Li₄¹⁰⁺ as a chain with a short middle bond: a lower bound from the local energy of a Jastrow function, built term by term from a shortlist

Two electrons move around these fixed nuclei, with positions (x, y, z) in bohr:
  1: charge 3 at (0, 0, −1.8)
  2: charge 3 at (0, 0, −0.5)
  3: charge 3 at (0, 0, 0.5)
  4: charge 3 at (0, 0, 1.8)
E is the ground-state energy. In atomic units, without the constant repulsion between the nuclei, H = −∇²/2 + V, where ∇ acts on the coordinates of both electrons, u is the distance between them, and V is 1/u plus the sum over electrons and nuclei of −(charge)/(distance). Write Δ for ∇².
A variational calculation with many Gaussians gives −22.022, a little above E (computed). The task is to prove a lower bound without a basis set.

Terms that are alike share a coefficient, and are written as sums:
  Σ is over all the nuclei
  Σ_A is over nuclei 1 and 4
  Σ_B is over nuclei 2 and 3
  Σ_L is over the pairs (1, 2) and (4, 3), 1.3 apart
Inside a sum, a is an electron's distance from the first nucleus and b from the second. So |∇a| = 1 and Δa = 2/a, and c = ∇a·∇b is the cosine of the angle between the directions to the two nuclei. Also r² = x² + y² + z². A term for one electron stands for its sum over both.
Terms for both electrons depend on u and, inside a sum, on the electrons' distances a₁ and a₂ from the nucleus, on Hylleraas's coordinates s = a₁ + a₂ and t = a₁ − a₂, and on the scalar product h of their positions measured from it. In those terms p = a₁a₂, and c is instead h/p, the cosine of the angle between the electrons. Then
  |∇s|² = 2, |∇t|² = 2, |∇u|² = 2, |∇h|² = (s² + t²)/2, ∇s·∇t = 0, ∇s·∇u = s(1 − c)/u, ∇s·∇h = sc, ∇t·∇u = t(1 + c)/u, ∇t·∇h = −tc, ∇u·∇h = −u, Δs = 2s/p, Δt = −2t/p, Δu = 4/u, Δh = 0.
They may also use g = Σ(1/(0.1 + a²)) and v = z/√(0.2 + r²), with a subscript for the electron.

The local energy of φ = exp(−S) is
  W = Hφ/φ = V + ΔS/2 − |∇S|²/2.
For any state ψ, integration by parts gives ⟨ψ|H − W|ψ⟩ = ∫|∇ψ − ψ∇φ/φ|²/2 ≥ 0, so E ≥ inf W (Barta's inequality). Here S must be finite inside the region. It may have cusps, but no kink across a surface, which would add a delta function to W. W is concave in the coefficients of S, so optimizing them is a convex problem with one constraint for each configuration, and only a few constraints are active. Adding a multiple of f to S changes W at the rate Δf/2 − ∇S·∇f. It can raise the best bound by at most its coefficient times the sum of these rates, weighted by the active constraints' Lagrange multipliers. Limits are for ε → 0⁺. Where W diverges, the constraint is that its leading coefficient is not negative, and the rates are those of that coefficient. The rates use the printed coefficients. Multipliers and optimized values are only computed. The multipliers add up to 1, apart from those where W diverges, and negligible ones are left out. “Proved” means that W ≥ the bound was verified for all configurations by interval arithmetic on boxes, with 1/r as a coordinate far away, and with each pole bounded through its coefficient. In six dimensions that is costly, so only the last S is proved. To keep it affordable, the optimization holds the coefficient of each pole at a nucleus above 0.036, and that of 1/u above 0.15. The proved bound is rounded down, and the gaps and the final percentage come from the printed energies.

Start with S = α Σ_A(a) + β Σ_B(a), a product of orbitals on all the nuclei. W's poles at the nuclei must not be negative, so α ≥ 3 and β ≥ 3. But far away all the ∇a are parallel, so |∇S|² tends to at least 288, and the best bound is only −144. S needs each cusp only near its own nucleus.

The first new term comes from a scan of logarithms and reciprocals of sums over the nuclei, with constants sized from the charges and the variational calculation. Every candidate in turn is added, with all the coefficients roughly optimized, and one is picked by how much of the gap to the computed E it closes, with a penalty for its length. The other candidates shown are sampled afterwards, favouring those that gain, but leaving out any that beat it or nearly tie.

Round 1. About 40 candidates are tried for a term γf, including these:
  f = ln(1.5 Σ_A(exp(−6a)) + Σ_B(exp(−6a))).
  f = ln(0.5 Σ_A(exp(−2.5a)) + Σ_B(exp(−2.5a))).
  f = ln(2 Σ_A(exp(−6a)) + Σ_B(exp(−6a))).
  f = ln(Σ(1/(2 + a)²)), for which, with m for the sum, ∇m = Σ((−2/(2 + a)³)∇a), Δm = Σ(6/(2 + a)⁴ − 4/(a(2 + a)³)) and Δf = Δm/m − |∇m|²/m².
With all the coefficients optimized again:
  f | best γ | bound
  ln(1.5 Σ_A(exp(−6a)) + Σ_B(exp(−6a))) | −0.41 | −28.6
  ln(0.5 Σ_A(exp(−2.5a)) + Σ_B(exp(−2.5a))) | −1.3 | −22.9
  ln(2 Σ_A(exp(−6a)) + Σ_B(exp(−6a))) | −0.42 | −28.6
  ln(Σ(1/(2 + a)²)) | −7.2 | −25.7
Keep ln(0.5 Σ_A(exp(−2.5a)) + Σ_B(exp(−2.5a))), so that S = α Σ_A(a) + β Σ_B(a) + γ ln(0.5 Σ_A(exp(−2.5a)) + Σ_B(exp(−2.5a))).
Refined further, the optimum has γ ≈ −1.27, β ≈ 0.153 and α ≈ 0.237, and before rounding gives inf W ≈ −22.88 (computed), which leaves a gap of 0.86 to the computed E.
At the optimum, the active constraints are:
  (1) electron 1 at (0.33, 0, −0.27), 0.40 from nucleus 2; electron 2 at (−0.39, 0, 0.7), 0.44 from nucleus 3; u ≈ 1.2: multiplier 1
  (2) electron 1 at (ε, 0, 0.5), on nucleus 3; electron 2 at (0.13, 0, −0.65), 0.20 from nucleus 2; u ≈ 1.2: εW → β − 2.27γ − 3 (to three digits), multiplier 1.6

Later terms often gain nothing until others are there, so a larger search, which is not shown, first makes a shortlist. From about 230 simple terms, sized in the same way, it adds many to S, picking each to reduce the mean square of W's shortfall below a goal near the computed E. It then drops the least useful of them until 10 are left, and repeats the adding and dropping twice more.
The later rounds go back to the S of round 1, and only decide in what order to add these terms, and when to stop. Each optimizes roughly with every unused one, then fully with the three that look best, and keeps the best of those. Their pairs are tried too, and the best pair is kept instead if it does clearly better and none of the three gains much alone. Only then are the pairs shown, without near-ties. A few other terms are drawn at random for comparison. They are never kept, and are left out if they nearly tie with the best of the three, or beat it.

Round 2. The shortlist has 10 candidates for a term δf, and those that look best include these:
  f = Σ(h/(0.3 + s)), Δf = Σ(−2hs/(p(0.3 + s)²) − 2sc/(0.3 + s)² + 4h/(0.3 + s)³).
  f = Σ_A(u/(2 + s)), Δf = Σ_A(4/(u(2 + s)) − 2s(1 − c)/(u(2 + s)²) − 2su/(p(2 + s)²) + 4u/(2 + s)³).
Others, for comparison:
  f = Σ_A(ln(0.1 + a)), Δf = Σ_A(2/(a(0.1 + a)) − 1/(0.1 + a)²).
  f = Σ_B(ln(0.5 + a²)), Δf = Σ_B(6/(0.5 + a²) − 4a²/(0.5 + a²)²).
  f = Σ_A(u²/(0.3 + s)²), Δf = Σ_A(12/(0.3 + s)² − 8s(1 − c)/(0.3 + s)³ − 4su²/(p(0.3 + s)³) + 12u²/(0.3 + s)⁴).
One more from the shortlist is left out, because its weighted sum of rates is unreliable.
With all the coefficients optimized again:
  f | rates at (1), (2) | weighted sum | best δ | bound
  Σ(h/(0.3 + s)) | 3.5, 0 | 3.5 | 0.027 | −22.80
  Σ_A(u/(2 + s)) | −0.82, 0 | −0.82 | −0.15 | −22.77
  Σ_A(ln(0.1 + a)) | −0.15, 0 | −0.15 | no gain (meaning under about 1% of what is left to gain)
  Σ_B(ln(0.5 + a²)) | −0.83, 0 | −0.83 | no gain
  Σ_A(u²/(0.3 + s)²) | −0.49, 0 | −0.49 | −0.17 | −22.81
Keep Σ_A(u/(2 + s)), so that S = α Σ_A(a) + β Σ_B(a) + γ ln(0.5 Σ_A(exp(−2.5a)) + Σ_B(exp(−2.5a))) + δ Σ_A(u/(2 + s)).
Refined further, the optimum has δ ≈ −0.147, γ ≈ −1.27, β ≈ 0.162 and α ≈ 0.273, and before rounding gives inf W ≈ −22.77 (computed), which leaves a gap of 0.75.
At the optimum, the active constraints are:
  (1) electron 1 at (0.3, 0, −0.42), 0.31 from nucleus 2; electron 2 at (0.38, 0, 0.65), 0.41 from nucleus 3; u ≈ 1.1: multiplier 0.68
  (2) electron 1 at (0.26, 0.01, −0.22), 0.38 from nucleus 2; electron 2 at (−0.44, 0, 0.68), 0.48 from nucleus 3; u ≈ 1.1: multiplier 0.32
  (3) electron 1 at (ε, 0, 0.5), on nucleus 3; electron 2 at (0.36, 0, −0.34), 0.39 from nucleus 2; u ≈ 0.91: εW → β − 2.27γ − 3 (to three digits), multiplier 1.2

Round 3. The shortlist has nine candidates for a term ηf, and these look best:
  f = Σ(h/(0.3 + s)).
  f = Σ_A(t²/(0.5 + u)²), Δf = Σ_A(4/(0.5 + u)² − 4t²/(p(0.5 + u)²) − 8t²(2 + c)/(u(0.5 + u)³) + 12t²/(0.5 + u)⁴).
  f = (v₁ − v₂)².
Others, for comparison:
  f = √(0.2 + r²), Δf = 3/√(0.2 + r²) − r²/((0.2 + r²)√(0.2 + r²)).
  f = (g₁ − g₂)².
  f = ln(0.5 Σ_A(exp(−6a)) + Σ_B(exp(−6a))).
  f = Σ_A(a²/(0.1 + a)), Δf = Σ_A(6/(0.1 + a) − 6a/(0.1 + a)² + 2a²/(0.1 + a)³).
With all the coefficients optimized again:
  f | rates at (1), (2), (3) | weighted sum | best η | bound
  Σ(h/(0.3 + s)) | −2.9, 2.6, 0 | −1.1 | −0.068 | −22.72
  Σ_A(t²/(0.5 + u)²) | −3.1, 1.1, 0 | −1.8 | −0.062 | −22.70
  (v₁ − v₂)² | −3.4, 0.18, 0 | −2.3 | −0.018 | −22.74
  √(0.2 + r²) | −0.37, 0.58, 0 | −0.066 | no gain
  (g₁ − g₂)² | 390, 190, 0 | 330 | 0.000095 | −22.74
  ln(0.5 Σ_A(exp(−6a)) + Σ_B(exp(−6a))) | 3.8, 7.3, −6.0 | −2.3 | −0.0098 | −22.75
  Σ_A(a²/(0.1 + a)) | −0.0678, 0.104, 0 | −0.013 | no gain
Some pairs, as ηf + ζg:
  f | g | best η, ζ | bound
  Σ_A(t²/(0.5 + u)²) | Σ(h/(0.3 + s)) | −0.054, −0.064 | −22.65
  Σ_A(t²/(0.5 + u)²) | (v₁ − v₂)² | −0.043, −0.011 | −22.69
  Σ(h/(0.3 + s)) | (v₁ − v₂)² | −0.075, −0.021 | −22.67
Keep Σ_A(t²/(0.5 + u)²) and Σ(h/(0.3 + s)), so that S = α Σ_A(a) + β Σ_B(a) + γ ln(0.5 Σ_A(exp(−2.5a)) + Σ_B(exp(−2.5a))) + δ Σ_A(u/(2 + s)) + η Σ_A(t²/(0.5 + u)²) + ζ Σ(h/(0.3 + s)).
Refined further, the optimum has ζ ≈ −0.066, η ≈ −0.0532, δ ≈ −0.669, γ ≈ −1.21, β ≈ 0.283 and α ≈ 0.235, and before rounding gives inf W ≈ −22.65 (computed), which leaves a gap of 0.63.
At the optimum, the active constraints are:
  (1) electron 1 at (0.13, 0.31, 0.41), 0.35 from nucleus 3; electron 2 at (0.34, 0, −0.41), 0.35 from nucleus 2; u ≈ 0.90: multiplier 0.71
  (2) electron 1 at (−0.38, 0, 0.51), 0.38 from nucleus 3; electron 2 at (0.38, 0, −0.51), 0.38 from nucleus 2; u ≈ 1.3: multiplier 0.27
  (3) electron 1 at (0, 0, −2.09), 0.29 from nucleus 1; electron 2 at (0, 0, 2.09), 0.29 from nucleus 4; u ≈ 4.2: multiplier 0.02
  (4) electron 1 at (ε, 0, 0.5), on nucleus 3; electron 2 at (0.36, 0, −0.34), 0.39 from nucleus 2; u ≈ 0.91: εW → β − 2.27γ − 3 (to three digits), multiplier 0.79
  (5) electron 1 at (ε, 0, 1.8), on nucleus 4; electron 2 at (0.8/ε, 0, −0.6/ε), far away: εW → α − 2.31γ − 3 (to three digits), multiplier 0.32

Round 4. The shortlist has seven candidates for a term κf, and these look best:
  f = ln(Σ(exp(−2.5a))), for which, with m for the sum, ∇m = Σ((−2.5 exp(−2.5a))∇a), Δm = Σ((6.25 − 5/a) exp(−2.5a)) and Δf = Δm/m − |∇m|²/m².
  f = ln(0.5 Σ_A(exp(−4a)) + Σ_B(exp(−4a))).
  f = √(0.5 + r²), Δf = 3/√(0.5 + r²) − r²/((0.5 + r²)√(0.5 + r²)).
Others, for comparison:
  f = Σ_A(t²/((0.5 + s)(0.5 + u))).
  f = Σ_L(1/(a² + b²)), Δf = Σ_L(−12/(a² + b²)² + 8a²/(a² + b²)³ + 8b²/(a² + b²)³ + 16abc/(a² + b²)³).
  f = ln(1.5 Σ_A(exp(−3a)) + Σ_B(exp(−3a))).
The rates are left out, because not all their weighted sums are reliable.
With all the coefficients optimized again:
  f | best κ | bound
  ln(Σ(exp(−2.5a))) | 0.40 | −22.596
  ln(0.5 Σ_A(exp(−4a)) + Σ_B(exp(−4a))) | −0.062 | −22.606
  √(0.5 + r²) | 0.31 | −22.603
  Σ_A(t²/((0.5 + s)(0.5 + u))) | 0.12 | −22.627
  Σ_L(1/(a² + b²)) | 0.032 | −22.605
  ln(1.5 Σ_A(exp(−3a)) + Σ_B(exp(−3a))) | 0.27 | −22.630
Some pairs, as κf + νg:
  f | g | best κ, ν | bound
  √(0.5 + r²) | ln(0.5 Σ_A(exp(−4a)) + Σ_B(exp(−4a))) | 0.11, −0.047 | −22.59
  ln(Σ(exp(−2.5a))) | √(0.5 + r²) | 0.34, 0.10 | −22.57
  ln(Σ(exp(−2.5a))) | ln(0.5 Σ_A(exp(−4a)) + Σ_B(exp(−4a))) | 0.26, −0.029 | −22.59
Keep ln(Σ(exp(−2.5a))) and √(0.5 + r²), so that S = α Σ_A(a) + β Σ_B(a) + γ ln(0.5 Σ_A(exp(−2.5a)) + Σ_B(exp(−2.5a))) + δ Σ_A(u/(2 + s)) + η Σ_A(t²/(0.5 + u)²) + ζ Σ(h/(0.3 + s)) + κ ln(Σ(exp(−2.5a))) + ν√(0.5 + r²).
Refined further, the optimum has ν ≈ 0.103, κ ≈ 0.343, ζ ≈ −0.0632, η ≈ −0.0598, δ ≈ −0.695, γ ≈ −1.58, β ≈ 0.219 and α ≈ 0.216, and before rounding gives inf W ≈ −22.57 (computed), which leaves a gap of 0.55.
At the optimum, the active constraints are:
  (1) electron 1 at (0.18, 0.29, 0.37), 0.37 from nucleus 3; electron 2 at (0.34, 0, −0.37), 0.36 from nucleus 2; u ≈ 0.81: multiplier 0.46
  (2) electron 1 at (0.349, 0, −0.303), 0.40 from nucleus 2; electron 2 at (−0.444, 0, 0.91), 0.60 from nucleus 3; u ≈ 1.4: multiplier 0.4
  (3) electron 1 at (0.46, 0, −0.84), 0.57 from nucleus 2; electron 2 at (−0.46, 0, 0.84), 0.57 from nucleus 3; u ≈ 1.9: multiplier 0.08
  (4) electron 1 at (0.07, 0, 0.66), 0.17 from nucleus 3; electron 2 at (0.49, 0, 1.09), 0.77 from nucleus 3; u ≈ 0.60: multiplier 0.06
  (5) electron 1 at (ε, 0, 0.5), on nucleus 3; electron 2 at (0.36, 0, −0.34), 0.39 from nucleus 2; u ≈ 0.91: εW → β − 2.27γ − 2.22κ − 3 (to three digits), multiplier 1.4
  (6) electron 1 at (ε, 0, 1.8), on nucleus 4; electron 2 at (0.8/ε, 0, −0.6/ε), far away: εW → α − 2.31γ − 2.4κ − 3 (to three digits), multiplier 0.048

Round 5. The shortlist has five candidates for a term τf, and these look best:
  f = Σ_A(t²/(2 + s)³), Δf = Σ_A(4/(2 + s)³ − 4t²/(p(2 + s)³) − 6st²/(p(2 + s)⁴) + 24t²/(2 + s)⁵).
  f = ln(Σ(1/(0.2 + a))), for which, with m for the sum, ∇m = Σ((−1/(0.2 + a)²)∇a), Δm = Σ(2/(0.2 + a)³ − 2/(a(0.2 + a)²)) and Δf = Δm/m − |∇m|²/m².
  f = ln(0.5 Σ_A(exp(−4a)) + Σ_B(exp(−4a))).
Others, for comparison:
  f = Σ_B(u²/(0.3 + s)³), Δf = Σ_B(12/(0.3 + s)³ − 12s(1 − c)/(0.3 + s)⁴ − 6su²/(p(0.3 + s)⁴) + 24u²/(0.3 + s)⁵).
  f = Σ_B(1/(1 + s)), Δf = Σ_B(4/(1 + s)³ − 2s/(p(1 + s)²)).
With all the coefficients optimized again:
  f | rates at (1), (2), (3), (4), (5), (6) | weighted sum | best τ | bound
  Σ_A(t²/(2 + s)³) | 0.037, −0.0070, −0.074, 0.061, 0, 0 | 0.012 | no gain
  ln(Σ(1/(0.2 + a))) | 2.7, 2.6, 3.1, 0.59, −3.6, −3.9 | −2.7 | −0.025 | −22.54
  ln(0.5 Σ_A(exp(−4a)) + Σ_B(exp(−4a))) | 3.18, 8.31, 12.5, −1.47, −3.92, −3.96 | 0.021 | no gain
  Σ_B(u²/(0.3 + s)³) | 2.82, −0.564, −0.181, 4.87, −1.15, 0 | −0.26 | no gain
  Σ_B(1/(1 + s)) | 0.21, 0.57, 0.88, 0.36, −0.27, 0 | 0.039 | no gain
Some pairs, as τf + ξg:
  f | g | best τ, ξ | bound
  ln(Σ(1/(0.2 + a))) | Σ_A(t²/(2 + s)³) | −0.027, 1.9 | −22.52
  ln(Σ(1/(0.2 + a))) | ln(0.5 Σ_A(exp(−4a)) + Σ_B(exp(−4a))) | −0.027, −0.029 | −22.53
  Σ_A(t²/(2 + s)³) | ln(0.5 Σ_A(exp(−4a)) + Σ_B(exp(−4a))) | 0.97, −0.040 | −22.57
Keep ln(Σ(1/(0.2 + a))) and Σ_A(t²/(2 + s)³), so that S = α Σ_A(a) + β Σ_B(a) + γ ln(0.5 Σ_A(exp(−2.5a)) + Σ_B(exp(−2.5a))) + δ Σ_A(u/(2 + s)) + η Σ_A(t²/(0.5 + u)²) + ζ Σ(h/(0.3 + s)) + κ ln(Σ(exp(−2.5a))) + ν√(0.5 + r²) + τ ln(Σ(1/(0.2 + a))) + ξ Σ_A(t²/(2 + s)³).
Refined further, the optimum has ξ ≈ 1.93, τ ≈ −0.0266, ν ≈ 0.209, κ ≈ 0.345, ζ ≈ −0.039, η ≈ −0.0757, δ ≈ −0.584, γ ≈ −1.58, β ≈ 0.122 and α ≈ 0.302, and before rounding gives inf W ≈ −22.52 (computed), which leaves a gap of 0.50.
At the optimum, the active constraints are:
  (1) electron 1 at (0.44, 0, −0.87), 0.57 from nucleus 2; electron 2 at (−0.44, 0, 0.87), 0.57 from nucleus 3; u ≈ 1.9: multiplier 0.31
  (2) electron 1 at (−0.061, 0.258, 0.375), 0.29 from nucleus 3; electron 2 at (0.268, 0, −0.375), 0.30 from nucleus 2; u ≈ 0.86: multiplier 0.31
  (3) electron 1 at (0.13, 0, 0.38), 0.18 from nucleus 3; electron 2 at (0.53, 0, −0.42), 0.54 from nucleus 2; u ≈ 0.89: multiplier 0.22
  (4) electron 1 at (0.22, 0, 0.4), 0.24 from nucleus 3; electron 2 at (0.61, 0, −0.83), 0.69 from nucleus 2; u ≈ 1.3: multiplier 0.08
  (5) electron 1 at (0.05, 0, 0.58), 0.094 from nucleus 3; electron 2 at (0.68, 0, 0.97), 0.83 from nucleus 3; u ≈ 0.74: multiplier 0.08
  (6) electron 1 at (ε, 0, 0.5), on nucleus 3; electron 2 at (0.36, 0, −0.34), 0.39 from nucleus 2; u ≈ 0.91: εW → β − 2.27γ − 2.22κ − 3.62τ − 3 (to three digits), multiplier 0.24

Round 6. The shortlist has three candidates for a term θf:
  f = ln(0.5 Σ_A(exp(−4a)) + Σ_B(exp(−4a))).
  f = Σ_B(t²/((0.5 + s)(0.5 + u))).
  f = (v₁ − v₂)².
Others, for comparison:
  f = Σ_B(1/(0.5 + a²)), Δf = Σ_B(8a²/(0.5 + a²)³ − 6/(0.5 + a²)²).
  f = Σ_A(u³/(0.3 + s)³), Δf = Σ_A(24u/(0.3 + s)³ − 18su(1 − c)/(0.3 + s)⁴ − 6su³/(p(0.3 + s)⁴) + 24u³/(0.3 + s)⁵).
With all the coefficients optimized again:
  f | rates at (1), (2), (3), (4), (5), (6) | weighted sum | best θ | bound
  ln(0.5 Σ_A(exp(−4a)) + Σ_B(exp(−4a))) | 12.3, −2.78, −4.98, 3.51, −19.3, −3.92 | −0.35 | −0.045 | −22.50
  Σ_B(t²/((0.5 + s)(0.5 + u))) | 1.4, 1.3, −2.0, −0.80, −8.3, −1.2 | −0.62 | no gain
  (v₁ − v₂)² | −4.2, −1.3, −0.80, −2.5, 0.31, 0 | −2.1 | −0.041 | −22.47
  Σ_B(1/(0.5 + a²)) | 8.6, −4.8, −3.9, 0.52, −2.4, 0 | 0.17 | no gain
  Σ_A(u³/(0.3 + s)³) | −1.1, 0.27, 0.41, 0.39, 0.43, 0 | −0.10 | −0.16 | −22.51
Some pairs, as θf + ωg:
  f | g | best θ, ω | bound
  ln(0.5 Σ_A(exp(−4a)) + Σ_B(exp(−4a))) | Σ_B(t²/((0.5 + s)(0.5 + u))) | −0.055, −0.027 | −22.49
  (v₁ − v₂)² | Σ_B(t²/((0.5 + s)(0.5 + u))) | −0.058, −0.058 | −22.42
  (v₁ − v₂)² | ln(0.5 Σ_A(exp(−4a)) + Σ_B(exp(−4a))) | −0.070, 0.059 | −22.46
Keep (v₁ − v₂)² and Σ_B(t²/((0.5 + s)(0.5 + u))), so that S = α Σ_A(a) + β Σ_B(a) + γ ln(0.5 Σ_A(exp(−2.5a)) + Σ_B(exp(−2.5a))) + δ Σ_A(u/(2 + s)) + η Σ_A(t²/(0.5 + u)²) + ζ Σ(h/(0.3 + s)) + κ ln(Σ(exp(−2.5a))) + ν√(0.5 + r²) + τ ln(Σ(1/(0.2 + a))) + ξ Σ_A(t²/(2 + s)³) + θ(v₁ − v₂)² + ω Σ_B(t²/((0.5 + s)(0.5 + u))).
Refined further, the optimum has ω ≈ −0.0575, θ ≈ −0.0576, ξ ≈ 3.54, τ ≈ −0.0797, ν ≈ 0.58, κ ≈ 0.304, ζ ≈ −0.0465, η ≈ −0.0417, δ ≈ −0.588, γ ≈ −1.54, β ≈ −0.0686 and α ≈ 0.312, and before rounding gives inf W ≈ −22.42 (computed), which leaves a gap of 0.40.
The search went on, but no later round gained much, so the rest of the shortlist is left unused.

With the coefficients rounded one at a time, optimizing the rest again, and with room left for the interval arithmetic,
  S = 0.3 Σ_A(a) − 0.08 Σ_B(a) − 1.444 ln(0.5 Σ_A(exp(−2.5a)) + Σ_B(exp(−2.5a))) − 0.6 Σ_A(u/(2 + s)) − 0.04 Σ_A(t²/(0.5 + u)²) − 0.05 Σ(h/(0.3 + s)) + 0.2 ln(Σ(exp(−2.5a))) + 0.6√(0.5 + r²) − 0.08 ln(Σ(1/(0.2 + a))) + 4 Σ_A(t²/(2 + s)³) − 0.06(v₁ − v₂)² − 0.06 Σ_B(t²/((0.5 + s)(0.5 + u)))
is proved to give E ≥ −22.47. Without the electrons' repulsion the energy would be −23.44 (computed), so the bound recovers about 68% of what the repulsion adds.